Moment bounds for ions of spin 1 and 3/2 joined by a ligand at 90°

The cluster has seven orbitals and nine electrons, with model parameters in eV:
- ion A: orbitals d₁ and d₂ at ε = −3.4; U = 5, J = 0.8
- ligand L: orbitals x and y at ε = −8; U = 4, J = 0.8
- ion B: orbitals d₁, d₂ and d₃ at ε = −6.8; U = 5, J = 0.8
Each atom has Σ εᵢnᵢ + U Σ nᵢ↑nᵢ↓, plus Kanamori's (U − 5J/2)nᵢnⱼ − 2J Sᵢ·Sⱼ + J(c†ᵢ↑c†ᵢ↓cⱼ↓cⱼ↑ + h.c.) for each pair of its orbitals. The hopping −t Σσ (c†ᵢσ cⱼσ + h.c.) has t = 1.06 for A(d₁)–L(x), A(d₁)–L(y) and B(d₁)–L(y); t = −1.06 for B(d₁)–L(x); t = −0.1 for A(d₁)–B(d₁).

E(S) is this finite model's lowest energy with total spin S, measured from −32.8 eV, the rounded minimum without hopping. Do high-degree operators on single atoms or bilinears between atoms give the better lower bound?

Bounds are rounded outwards (lower ones down, upper ones up). Gaps and percentages come from the printed numbers, and those marked ≤ are rounded up.

Writing n(s) for n electrons with spin s, the interacting atoms have these lowest energies at and near their fillings:
- A: 1(1/2) at −3.4; 2(0) at −2.6; 2(1) at −4.2; 3(1/2) at 0.8
- L: 2(0) at −12.8; 2(1) at −14.4; 3(1/2) at −16; 4(0) at −16
- B: 2(0) at −9.4; 2(1) at −11; 3(1/2) at −10.2; 3(3/2) at −12.6; 4(0) at −6; 4(1) at −7.6

Without hopping, a lowest state has 2(1) on A, 4(0) on L and 3(3/2) on B, at −4.2 − 16 − 12.6. With it, numerical eigenvectors give E(1/2) ≤ −0.82376, E(3/2) ≤ −0.82354 and E(5/2) ≤ −0.82319. For certified lower bounds we minimize ⟨H⟩ over symmetric moments that make ⟨X†Y⟩ positive semidefinite for X and Y in one list for the whole cluster, in a state annihilated by Σnᵢ − 9, by the total Sᶻ − S and S⁺, and by operators that lead to an impossible sector. The list always has 1, c, c† and the bilinears within each atom.

One route adds the bilinears between atoms, which gives the D, Q and G conditions. The other makes each interacting atom's density matrix positive, and adds the spin-½ parts of its cubic operators c†cc and quintic ones c†c†ccc, with adjoints, in which just one orbital, a hopping one, appears an odd number of times. For example, with A's orbitals numbered in order, the commutator of c₁↑ with that atom's energy is −3.4c₁↑ + 5n₁↓c₁↑ + 2.6n₂↑c₁↑ + 3.4n₂↓c₁↑ − 0.8S⁻₂c₁↓ + 0.8c†₁↓c₂↓c₂↑. Spin dressing adds Sᶻc↑ + S⁻c↓, with an ion's spin and another atom's hopping electron.

constraints | moments for each S | seconds | E(1/2) ≥ | E(3/2) ≥ | E(5/2) ≥ | gap/|E(1/2)|
atomic density matrices | 211, 211, 211 | 0.7 | −1.061 | −0.977 | −0.8303 | 29%
those + cubic | 451, 451, 451 | 2.1 | −0.8739 | −0.8589 | −0.82320 | 6.1%
those + cubic + quintic | 1335, 1335, 1335 | 20 | −0.8697 | −0.8567 | −0.82320 | 5.6%
DQG | 359, 359, 359 | 0.9 | −0.82418 | −0.82359 | −0.82320 | 0.051%
DQG + atomic density matrices | 409, 409, 409 | 2.6 | −0.82416 | −0.82359 | −0.82320 | 0.049%
both routes | 1453, 1453, 1453 | 29 | −0.82408 | −0.82358 | −0.82320 | 0.039%
both + spin dressing | 1807, 1807, 1807 | 64 | −0.82389 | −0.82358 | −0.82320 | 0.016%

For the doublet, which hopping takes down to −0.824 eV, DQG ends within 0.42 meV, while the atomic route leaves 45.94 meV. These are some uncertified optimal moments for S = 1/2, each rounded on its own, where a hop is Σσ (c†c + h.c.).

mean of | first row | with cubic | DQG | last row | trial state, symmetrized
electrons in A(d₁) | 1.000 | 1.029 | 1.068 | 1.068 | 1.068
electrons in A(d₂) | 1.071 | 1.042 | 1.000 | 1.000 | 1.000
electrons in L(x) | 1.984 | 1.923 | 1.935 | 1.936 | 1.936
electrons in L(y) | 1.841 | 1.916 | 1.929 | 1.928 | 1.928
electrons in B(d₁) | 1.000 | 1.036 | 1.068 | 1.068 | 1.068
electrons in B(d₂) | 1.052 | 1.027 | 1.000 | 1.000 | 1.000
spin squared on A | 1.910 | 1.907 | 1.914 | 1.914 | 1.914
spin squared on B | 3.565 | 3.590 | 3.629 | 3.630 | 3.630
hop A(d₁)–L(x) | 0.074 | 0.377 | 0.341 | 0.338 | 0.337
hop A(d₁)–L(y) | 0.763 | 0.418 | 0.372 | 0.374 | 0.374
hop A(d₁)–B(d₁) | −1.657 | −0.120 | −0.077 | −0.088 | −0.087
hop L(x)–B(d₁) | −0.073 | −0.372 | −0.341 | −0.337 | −0.337
spin product of A and B | −2.306 | −2.328 | −2.358 | −2.358 | −2.358

Scaling every hopping changes the comparison as follows, leaving out S = 5/2 (within 1 meV throughout).

S | factor | E(S) ≤ | with cubic | gap | DQG | gap
1/2 | 0.25 | −0.056074 | −0.05644 | 0.65% | −0.056108 | 0.061%
1/2 | 0.5 | −0.22004 | −0.2242 | 1.9% | −0.22014 | 0.045%
1/2 | 2 | −2.7547 | −3.140 | 14% | −2.7605 | 0.21%
1/2 | 4 | −11.5692 | −11.710 | 1.2% | −11.5995 | 0.26%
3/2 | 0.25 | −0.055981 | −0.05638 | 0.71% | −0.055983 | ≤0.01%
3/2 | 0.5 | −0.21976 | −0.2234 | 1.7% | −0.21977 | ≤0.01%
3/2 | 2 | −2.75787 | −3.028 | 9.8% | −2.75835 | 0.017%
3/2 | 4 | −10.08536 | −10.246 | 1.6% | −10.08611 | ≤0.01%